Temple's bound with a proved gap for an open chain of 13 sites in the Hubbard model

The 13 sites have one orbital each, and the 12 bonds are 1–2–…–13. The Hamiltonian is H = −t Σ hᵢⱼ + U Σ nᵢ↑nᵢ↓, where hᵢⱼ = Σσ (c†ᵢσ cⱼσ + h.c.) hops along a bond. Here t = 1 and U = 1, so energies are in units of t.

With six electrons and total spin 0, this finite lattice model has 26,026 multiplets, with energies E₀ ≤ E₁ ≤ …. We bound E₀ from both sides, using only products of the Hamiltonian with vectors.

Bounds are rounded outwards: lower ones (including Temple's ρ) down, and upper ones (the mean energies) up. Differences and percentages come from the printed numbers.

Temple's inequality says that a state with mean energy m and variance σ² gives E₀ ≥ m − σ²/(ρ − m), provided that m < ρ ≤ E₁. It follows from ⟨(H − E₀)(H − ρ)⟩ ≥ 0. A Ritz value for E₁ is an upper bound, so it can't serve as ρ. But the repulsion is positive, so no level Eⱼ falls as U grows, and at U = 0 all are known. The one-electron levels are ±1.9499, ±1.8019, ±1.5637, ±1.2470, ±0.8678, ±0.4450 and 0. Listing their occupations from the lowest up, the free singlets begin:

level | occupations | energy
E₀ | 222 | −10.6310
E₁ | 2211 | −10.3143
E₂ | 2121 | −10.0761
E₃ | 2202 | −9.9976
E₄ | 22101 | −9.9351
E₅ | 1221 | −9.9281
E₆ | 2112 | −9.7594
E₇ | 21201 | −9.6969

The free E₁ gives ρ = −10.315, but at U = 1 the best trial state has m = −10.0061048, which is above it. So start from E₇ ≥ −9.697 and raise U in steps, with the start and the steps planned from the numerical low spectrum up to the final U. Eⱼ ≥ x means that at most j levels lie below x, so finding i of them in a window under x leaves at most j − i below the window, there and at all larger U. Residuals verify each value to 10⁻⁴ (0.6 s in all, without the planning).

U | known | eigenvalues found below that | conclusion
0.05 | E₇ ≥ −9.697 | −9.7204 | E₆ ≥ −9.721
0.25 | E₆ ≥ −9.721 | −9.7435, −9.7452 | E₄ ≥ −9.746
0.35 | E₄ ≥ −9.746 | −9.7504 | E₃ ≥ −9.751
0.45 | E₃ ≥ −9.751 | −9.7611 | E₂ ≥ −9.762
0.8 | E₂ ≥ −9.762 | −9.7705 | E₁ ≥ −9.771

So ρ = −9.771 is valid at U = 1, whereas such a chain from E₄ or E₆ is estimated to end near −10.06 or −9.96. The trial states are Lanczos vectors grown from the free ground singlet, which has Σ⟨nᵢ↑nᵢ↓⟩ = 2×0.0080 + 6×0.0625 + 2×0.0944 + 2×0.0443 + 0.0816 = 0.7500, and so m ≈ −10.6310 + 1×0.7500. The tridiagonal matrix begins with −9.88, −4.52, −4.89, −0.29, −2.22 on its diagonal and 0.72, 2.11, 3.27, 4.27 beside it. Lehmann's bound is Temple's for the vector of the same Krylov space that makes it highest. Widths are shares of the 0.126 that m gains in all.

Lanczos steps | m ≥ E₀ | σ² | ρ − m | Temple | width | Lehmann | width
0 | −9.880 | 0.522 | 0.109 | −14.7 | 3825% | −14.7 | 3825%
1 | −9.976 | 0.0770 | 0.205 | −10.36 | 305% | −10.31 | 265%
2 | −9.994 | 0.0439 | 0.223 | −10.20 | 163% | −10.12 | 100%
3 | −10.0004 | 0.0151 | 0.2294 | −10.067 | 53% | −10.042 | 33%
4 | −10.003 | 0.0100 | 0.232 | −10.047 | 35% | −10.024 | 17%
6 | −10.0051 | 0.00276 | 0.2341 | −10.017 | 9.4% | −10.0104 | 4.2%
8 | −10.00577 | 0.00102 | 0.23477 | −10.0102 | 3.5% | −10.0075 | 1.4%
10 | −10.00601 | 0.000329 | 0.23501 | −10.0075 | 1.2% | −10.00654 | 0.42%
12 | −10.00608 | 0.000078 | 0.23508 | −10.00642 | 0.27% | −10.00624 | 0.13%
15 | −10.0061048 | 0.0000079 | 0.2351048 | −10.006139 | 0.027% | −10.006122 | 0.014%

Taking E₀ ≈ −10.0061048, after two steps the upper bound is off by 0.012 and Temple's by 0.19. The inequality allows the admixed states to sit at ρ, 0.235 above E₀, while their typical excitation energy σ²/(m − E₀) is 0.0439/0.012 ≈ 3.7. The numerical E₁ ≈ −9.658 in place of ρ would narrow Temple's last bracket by a factor of 1.48. Temple's last bound is −10.006139, and Lehmann's best gives −10.006122 ≤ E₀ ≤ −10.0061048. This singlet is nondegenerate, with the next at least 0.2351048 higher.